The size of the ground state of the Yukawa (Debye–Hückel) potential, from energies alone

In the continuum in three dimensions, H = −½∇² + V(r) in atomic units, with V(r) = −e^(−0.05r)/r. Without its wavefunction, bound the ground state's kinetic energy ⟨T⟩, ⟨r²⟩, ⟨1/r⟩, the density at the origin, and the polarizability α, defined by the second-order shift −½αF² under a potential Fz. Each gap is relative to the middle of its interval.

Bounds are rounded outwards (lower ones down, upper ones up), and the least transition energy Δ is rounded down. Gaps and other percentages come from the printed numbers.

Validated node counts give −0.4518165 < E < −0.4518164 for the ground state, and put the lowest p level above −0.0807404. So every dipole transition costs at least Δ = 0.371076. The Thomas–Reiche–Kuhn sum Σ(Eₙ − E)|⟨n|z|0⟩|² = 0.5 then gives ⟨r²⟩ ≤ 1.5/Δ ≤ 4.0423 and ⟨T⟩ ≥ 3Δ/4 ≥ 0.27830 (Bertlmann–Martin).

For any f, the ground-state energy E(δ) of H + δf is concave in δ, with slope ⟨f⟩ at 0. So ⟨f⟩ lies between (E(δ) − E)/δ and (E − E(−δ))/δ, which need only lower bounds on E(±δ) and the upper bound on E. A numerical wavefunction was used to choose the size of δ, but any δ gives valid bounds.

For f = T, which changes the mass:
δ | E(δ) above | lower | E(−δ) above | upper | gap
0.1 | −0.4066 | 0.45 | −0.5072 | 0.56 | 22%
0.02 | −0.442048 | 0.488 | −0.461986 | 0.509 | 4.2%
0.004 | −0.4498315 | 0.4962 | −0.4538175 | 0.5003 | 0.82%

For f = r², H − δf is unbounded below, which gives no upper bound:
δ | E(δ) above | lower
0.02 | −0.39955 | 2.61
0.004 | −0.440211 | 2.90
0.0008 | −0.4494243 | 2.990

For f = 1/r:
δ | E(δ) above | lower | E(−δ) above | upper | gap
0.05 | −0.403160 | 0.973 | −0.502983 | 1.024 | 5.1%
0.01 | −0.441885 | 0.993 | −0.461849 | 1.004 | 1.1%
0.002 | −0.4498220 | 0.9972 | −0.4538150 | 0.9993 | 0.21%

For f = V′ = (1/r + 0.05)e^(−0.05r)/r:
δ | E(δ) above | lower | E(−δ) above | upper | gap
0.01 | −0.43284 | 1.89 | −0.47281 | 2.10 | 11%
0.002 | −0.4478702 | 1.973 | −0.4558427 | 2.014 | 2.1%
0.0004 | −0.4510209 | 1.9887 | −0.4526152 | 1.9970 | 0.42%

From ⟨T⟩ ≤ 0.5003, Heisenberg's inequality gives ⟨r²⟩ ≥ 1.125/⟨T⟩ ≥ 2.2486, and its Coulomb version gives ⟨1/r⟩ ≤ √(⟨T⟩/0.5) ≤ 1.0003. The first is exact for a Gaussian and the second for an exponential. At the uncertified true values, ⟨T⟩ ≈ 0.49824, ⟨r²⟩ ≈ 3.0158 and ⟨1/r⟩ ≈ 0.99824, these two inequalities miss by 25% and at most 0.02%, while the sum rule misses ⟨r²⟩ by 34% and ⟨T⟩ by 44%.

Altogether 2.99 ≤ ⟨r²⟩ ≤ 4.0423. Since α = 2Σ|⟨n|z|0⟩|²/(Eₙ − E), Cauchy–Schwarz with the sum rule gives α ≥ ⟨r²⟩²/2.25 ≥ 3.9 (Kirkwood), and replacing each denominator by Δ gives α ≤ 2⟨r²⟩/(3Δ) ≤ 7.3. By Schwinger's identity, |ψ(0)|² = ⟨V′⟩/(2π) is between 0.3165 and 0.3179.

The same steps for other parameters, each with its own small δ:
- V = −e^(−0.01r)/r has Δ = 0.37482 and 0.2811 ≤ ⟨T⟩ ≤ 0.502, so 2.241 ≤ ⟨r²⟩ ≤ 4.002, which miss the uncertified 3.0007 by 25% and 33%. Concavity gives ⟨r²⟩ ≥ 2.975, so 3.93 ≤ α ≤ 7.12.
- V = −e^(−0.1r)/r has Δ = 0.36052 and 0.2703 ≤ ⟨T⟩ ≤ 0.4954, so 2.270 ≤ ⟨r²⟩ ≤ 4.161, which miss the uncertified 3.0599 by 26% and 36%. Concavity gives ⟨r²⟩ ≥ 3.032, so 4.08 ≤ α ≤ 7.70.
- V = −e^(−0.2r)/r has Δ = 0.3227 and 0.2420 ≤ ⟨T⟩ ≤ 0.4778, so 2.354 ≤ ⟨r²⟩ ≤ 4.649, which miss the uncertified 3.2259 by 27% and 44%. Concavity gives ⟨r²⟩ ≥ 3.208, so 4.57 ≤ α ≤ 9.61.
- V = −e^(−0.5r)/r has Δ = 0.14811 and 0.1110 ≤ ⟨T⟩ ≤ 0.3792, so 2.966 ≤ ⟨r²⟩ ≤ 10.13, which miss the uncertified 4.5331 by 35% and 123%. Concavity gives ⟨r²⟩ ≥ 4.496, so 8.98 ≤ α ≤ 45.6.
- V = −e^(−r)/r has Δ = 0.010285 and 0.007713 ≤ ⟨T⟩ ≤ 0.1205, so 9.336 ≤ ⟨r²⟩ ≤ 145.9, which miss the uncertified 31.694 by 71% and 360%. Concavity gives ⟨r²⟩ ≥ 31.15, so 431 ≤ α ≤ 9458.